Ternary alloy on the compressed body-centred tetragonal lattice: how to share the energy among clusters

The infinite compressed body-centred tetragonal lattice consists of the integer points (x, y, z) with all three coordinates even or all odd, with metric R² = 2x² + 2y² + z². Each site holds an atom X, Y or Z. An X or Y has the energy −μ, and a pair of them has V, labelled by its symmetry class and species. Z has no energy.

class | R² | example | pairs per site
1 | 4 | (0,0,0) to (0,0,2) | 1
2 | 5 | (0,0,0) to (1,1,1) | 4

Bound the ground-state energy per site, E₀, for (V₁_XX, V₁_YY, V₁_XY, V₂_XX, V₂_YY, V₂_XY, μ_X, μ_Y) = (6, 5, −2, 3, 5, 2, 23, 11), (8, 7, −7, 6, 3, 7, 8, 25) and (8, −8, −8, 4, 3, 4, 11, 4).

With θ and P the fractions of sites and of ordered pairs that hold those species, the energy per site is E = V₁_XX P₁_XX + V₁_YY P₁_YY + 2V₁_XY P₁_XY + 4V₂_XX P₂_XX + 4V₂_YY P₂_YY + 8V₂_XY P₂_XY − μ_X θ_X − μ_Y θ_Y. If a cluster's energy ε averages to E over its symmetry images, then E₀ ≥ min ε. Equal shares divide each coefficient by the number of such terms in the cluster. Optimized shares, from a linear program, move weight between terms that are congruent under the lattice's symmetries. Consistent marginals also allow differences of congruent products that are not in H, which average to zero too. Every bound is checked exactly on all states. The clusters need not be nested, and a site's letter also stands for its value.

sites | cluster | terms in θ_X, θ_Y, P₁_XX, P₁_YY, P₁_XY, P₂_XX, P₂_YY, P₂_XY | states up to symmetry
4 | a (1,1,−1), b (0,0,0), c (2,0,0), d (1,1,1) | 4, 4, 1, 1, 2, 4, 4, 8 | 36
6 | a (1,1,−1), b (0,0,0), c (2,0,0), d (0,2,0), e (2,2,0), f (1,1,1) | 6, 6, 1, 1, 2, 8, 8, 16 | 126
8 | a (1,−1,−1), b (1,1,−1), c (0,0,0), d (2,0,0), e (1,−1,1), f (1,1,1), g (0,0,2), k (2,0,2) | 8, 8, 4, 4, 8, 12, 12, 24 | 1035

The 4-site cluster can be checked by hand. The table below lists its states up to symmetry, with their sums of the terms in θ_X, θ_Y, P₁_XX, P₁_YY, P₁_XY, P₂_XX, P₂_YY, P₂_XY, and their energies.
For (6, 5, −2, 3, 5, 2, 23, 11), equal shares for (θ_X, θ_Y, P₁_XX, P₁_YY, P₁_XY, P₂_XX, P₂_YY, P₂_XY) are (−23/4, −11/4, 6, 5, −2, 3, 5, 2), which gives ε₁ ≥ −12. Adding −(aˣ + dˣ) + (bˣ + cˣ) + (5/4)(aʸ + dʸ) − (5/4)(bʸ + cʸ) − (1/4)(aʸbˣ + aʸcˣ + bˣdʸ + cˣdʸ) + (1/4)(aˣbʸ + aˣcʸ + bʸdˣ + cʸdˣ) (aˣ is 1 if a holds X, and otherwise 0), which averages to 0, gives ε₁′ ≥ −41/4.
For (8, 7, −7, 6, 3, 7, 8, 25), equal shares are (−2, −25/4, 8, 7, −7, 6, 3, 7), which gives ε₂ ≥ −61/4. Adding 4(aˣ + dˣ) − 4(bˣ + cˣ) − (3/4)(aʸ + dʸ) + (3/4)(bʸ + cʸ), which averages to 0, gives ε₂′ ≥ −12.
For (8, −8, −8, 4, 3, 4, 11, 4), equal shares are (−11/4, −1, 8, −8, −8, 4, 3, 4), which gives ε₃ ≥ −47/4. Adding (9/8)(aˣ + dˣ) − (9/8)(bˣ + cˣ) + (23/8)(aʸ + dʸ) − (23/8)(bʸ + cʸ), which averages to 0, gives ε₃′ ≥ −31/4.

abcd | sums of its terms | 4ε₁ | 4ε₁′ | 4ε₂ | 2ε₂′ | 4ε₃ | 8ε₃′
ZZZZ | 0, 0, 0, 0, 0, 0, 0, 0 | 0 | 0 | 0 | 0 | 0 | 0
ZZZX | 1, 0, 0, 0, 0, 0, 0, 0 | −23 | −27 | −8 | 4 | −11 | −13
ZZZY | 0, 1, 0, 0, 0, 0, 0, 0 | −11 | −6 | −25 | −14 | −4 | 15
ZZXZ | 1, 0, 0, 0, 0, 0, 0, 0 | −23 | −19 | −8 | −12 | −11 | −31
ZZXX | 2, 0, 0, 0, 0, 1, 0, 0 | −34 | −34 | 8 | 4 | −6 | −12
ZZXY | 1, 1, 0, 0, 0, 0, 0, 1 | −26 | −18 | −5 | −12 | 1 | 16
ZZYZ | 0, 1, 0, 0, 0, 0, 0, 0 | −11 | −16 | −25 | −11 | −4 | −31
ZZYX | 1, 1, 0, 0, 0, 0, 0, 1 | −26 | −34 | −5 | 7 | 1 | −12
ZZYY | 0, 2, 0, 0, 0, 0, 1, 0 | −2 | −2 | −38 | −19 | 4 | 8
ZXXZ | 2, 0, 0, 0, 0, 0, 0, 0 | −46 | −38 | −16 | −24 | −22 | −62
ZXXX | 3, 0, 0, 0, 0, 2, 0, 0 | −45 | −41 | 24 | 4 | −1 | −11
ZXXY | 2, 1, 0, 0, 0, 0, 0, 2 | −41 | −30 | 15 | −10 | 6 | 17
ZXYZ | 1, 1, 0, 0, 0, 0, 0, 0 | −34 | −35 | −33 | −23 | −15 | −62
ZXYX | 2, 1, 0, 0, 0, 1, 0, 1 | −37 | −41 | 11 | 7 | 6 | −11
ZXYY | 1, 2, 0, 0, 0, 0, 1, 1 | −17 | −14 | −18 | −17 | 9 | 9
ZYYZ | 0, 2, 0, 0, 0, 0, 0, 0 | −22 | −32 | −50 | −22 | −8 | −62
ZYYX | 1, 2, 0, 0, 0, 0, 0, 2 | −29 | −41 | −2 | 10 | 13 | −11
ZYYY | 0, 3, 0, 0, 0, 0, 2, 0 | 7 | 2 | −51 | −24 | 12 | 1
XZZX | 2, 0, 1, 0, 0, 0, 0, 0 | −22 | −30 | 16 | 24 | 10 | 38
XZZY | 1, 1, 0, 0, 1, 0, 0, 0 | −42 | −41 | −61 | −24 | −47 | −62
XZXX | 3, 0, 1, 0, 0, 2, 0, 0 | −21 | −25 | 56 | 36 | 31 | 71
XZXY | 2, 1, 0, 0, 1, 1, 0, 1 | −45 | −41 | −17 | −10 | −26 | −29
XZYX | 2, 1, 1, 0, 0, 0, 0, 2 | −17 | −28 | 47 | 41 | 38 | 71
XZYY | 1, 2, 0, 0, 1, 0, 1, 1 | −25 | −28 | −46 | −15 | −23 | −37
XXXX | 4, 0, 1, 0, 0, 4, 0, 0 | −20 | −20 | 96 | 48 | 52 | 104
XXXY | 3, 1, 0, 0, 1, 2, 0, 2 | −48 | −41 | 27 | 4 | −5 | 4
XXYX | 3, 1, 1, 0, 0, 2, 0, 2 | −16 | −23 | 87 | 53 | 59 | 104
XXYY | 2, 2, 0, 0, 1, 1, 1, 2 | −28 | −28 | −2 | −1 | −2 | −4
XYYX | 2, 2, 1, 0, 0, 0, 0, 4 | −12 | −26 | 78 | 58 | 66 | 104
XYYY | 1, 3, 0, 0, 1, 0, 2, 2 | −8 | −15 | −31 | −6 | 1 | −12
YZZY | 0, 2, 0, 1, 0, 0, 0, 0 | −2 | 8 | −22 | −14 | −40 | −34
YZXY | 1, 2, 0, 1, 0, 0, 0, 2 | −9 | 3 | 26 | 2 | −19 | −1
YZYY | 0, 3, 0, 1, 0, 0, 2, 0 | 27 | 32 | −23 | −13 | −20 | −17
YXXY | 2, 2, 0, 1, 0, 0, 0, 4 | −16 | −2 | 74 | 18 | 2 | 32
YXYY | 1, 3, 0, 1, 0, 0, 2, 2 | 20 | 27 | 25 | 3 | 1 | 16
YYYY | 0, 4, 0, 1, 0, 0, 4, 0 | 56 | 56 | −24 | −12 | 0 | 0

For (6, 5, −2, 3, 5, 2, 23, 11), take species Y where z ≡ 0 mod 4; species Z for 3; otherwise species X (4-site cell). Its moments (θ_X, θ_Y, P₁_XX, P₁_YY, P₁_XY, P₂_XX, P₂_YY, P₂_XY) are (1/2, 1/4, 0, 0, 1/4, 1/4, 0, 1/8), so E₀ ≤ −41/4. The table gives a lowest state of each cluster under equal shares, and its lower bounds. Gaps, in brackets, are relative to the ordering energy (a uniformly random configuration’s energy minus this one’s), −47/9 + 41/4 = 181/36. Consistent marginals gain nothing over optimized shares on these clusters.

sites | lowest state | equal | optimized
4 | XXXY | −12 (35%) | −41/4
6 | ZXXXXZ | −46/3 (101%) | −41/4
8 | XXZZYYXX | −151/12 (46%) | −41/4

So E₀ = −41/4. On 4 sites equal shares pick XXXY, which, averaged over the cluster's symmetries, gives ⟨bʸ⟩ = 0 but ⟨aʸ⟩ = 1/2, although these are congruent.

For (8, 7, −7, 6, 3, 7, 8, 25), take species X where z ≡ 0 mod 5; species Y for 2, 3; otherwise species Z (5-site cell). Its moments are (1/5, 2/5, 0, 0, 1/5, 0, 1/5, 0), so E₀ ≤ −12. Gaps, in brackets, are relative to the ordering energy, −2/3 + 12 = 34/3. Consistent marginals gain nothing over optimized shares on these clusters.

sites | lowest state | equal | optimized
4 | XZZY | −61/4 (29%) | −12
6 | ZYYYYZ | −50/3 (41%) | −12
8 | XXZZYYYY | −14 (18%) | −12

So E₀ = −12. On 4 sites equal shares pick XZZY, which gives ⟨bˣ⟩ = 0 but ⟨aˣ⟩ = 1/2.

For (8, −8, −8, 4, 3, 4, 11, 4), take species Y where z ≡ 0 mod 4; species X for 2; otherwise species Z (4-site cell). Its moments are (1/4, 1/4, 0, 0, 1/4, 0, 0, 0), so E₀ ≤ −31/4. Gaps, in brackets, are relative to the ordering energy, −1/9 + 31/4 = 275/36. Consistent marginals gain nothing over optimized shares on these clusters. An entry “same” repeats the bound to its left.

sites | lowest state | equal | optimized
4 | XZZY | −47/4 (52%) | −31/4
6 | XZZZZY | −21/2 (36%) | −31/4
8 | ZZXXZZYY | −31/4 | same

So E₀ = −31/4.

The linear programs for the two largest clusters took 0.06 s on 6 sites and 0.5 s on 8 sites.